Bounds on the magnetization curve of the spin-1/2 Heisenberg antiferromagnet on the trillium lattice

Spins 1/2 sit on the infinite trillium lattice (a chiral cubic net with three triangles at each site). Its 3D cell has four sites (A1 to A4), and A2(0,0,−1) is A2 shifted by (0,0,−1) cells. Each cell's twelve bonds are equivalent, with J = 1: A1–A2, A1–A2(0,0,−1), A1–A3, A1–A3(0,1,0), A1–A4, A1–A4(1,0,0), A2–A3, A2–A3(1,0,0), A2–A4(1,0,1), A2–A4(1,−1,1), A3–A4(0,−1,0), A3–A4(0,−1,1).
H = Σ J Sᵢ·Sⱼ − h Σ Sᶻᵢ counts each bond once, with ħ = 1. Bound the ground-state energy per site e at every h ≥ 0, and the field h* at which all spins become polarized.

Decimal bounds and ranges are rounded outwards (lower ends down, upper ends up). Gaps come from the rounded bounds.

Let c be the mean of ⟨S·S⟩ over the bonds, and m that of ⟨Sᶻ⟩. Then e = 3c − hm. A piece with total spin T has Tᶻ ≤ T, so any rising line under its levels, plotted against T, is an operator inequality in Tᶻ. Averaged over the piece's symmetry copies, it holds for these means in any state. S₁, S₂, … are a piece's spins as listed, and a sum of spins shares its letter with its quantum number.

The bond A1–A2 has levels −3/4, 1/4 at T = 0, 1, so c ≥ max[−3/4, 2m − 3/4].
(a) On the triangle {A1, A2, A3}, T = S₁+S₂+S₃ gives S₁·S₂ + S₁·S₃ + S₂·S₃ = (1/2)T(T+1) − 9/8. Its lowest level for each T is −3/4, 3/4 at T = 1/2, 3/2, and Tᶻ averages to 3m. So
  3c ≥ max[−3/4, (9/2)m − 3/2].

Minimizing e under these, with c ≤ 1/4 and |m| ≤ 1/2, gives a broken line:
h | optimal c | optimal m | e ≥
0 to 9/2 | −1/4 | 1/6 | −3/4 − (1/6)h
above 9/2 | 1/4 | 1/2 | 3/4 − (1/2)h
As e is concave in h, and its slope is at least −1/2, only the corners need proof, each by a positive combination of the inequalities:
  h = 0: e = 3c ≥ −3/4
  h = 9/2: e = (3/2)(2c − 3m) ≥ −3/2

Trial states give upper bounds. In the cone state the spins have azimuth 0° at A1, 120° at A2, 240° at A3, 120° at A4, advancing by 0°, 0° and 240° per cell along the axes, and one polar angle θ. So e ≤ −(3/8) sin²θ + (3/4) cos²θ − (1/2)h cos θ, which is least at cos θ = (2/9)h, up to 1.
State 1 has all spins up: c = 1/4 and m = 1/2, so e ≤ 3/4 − (1/2)h.

The pieces are added one at a time below. Gaps are relative to 0.375, the size of the trial energy at h = 0. The last column is what the inequalities allow once e is at most the trial energy, before that is rounded.
h | e ≥ from bonds | with (a) | e ≤ | gap | m over its saturated value
0 | −2.250 | −0.750 | −0.375 (cone) | 100% | ≤ 0.50
1 | −2.250 | −0.917 | −0.430 (cone) | 130% | ≤ 0.62
2 | −2.250 | −1.084 | −0.597 (cone) | 130% | ≤ 0.73
3 | −2.250 | −1.250 | −0.875 (cone) | 100% | 0.08 to 0.84
4 | −2.250 | −1.417 | −1.263 (cone) | 41% | 0.25 to 0.95

Above h = 9/2 the lower bound equals the polarized state's energy, so h* ≤ 9/2 = 4.5. The cone is lower than that state up to h = 9/2. So h* = 9/2 exactly.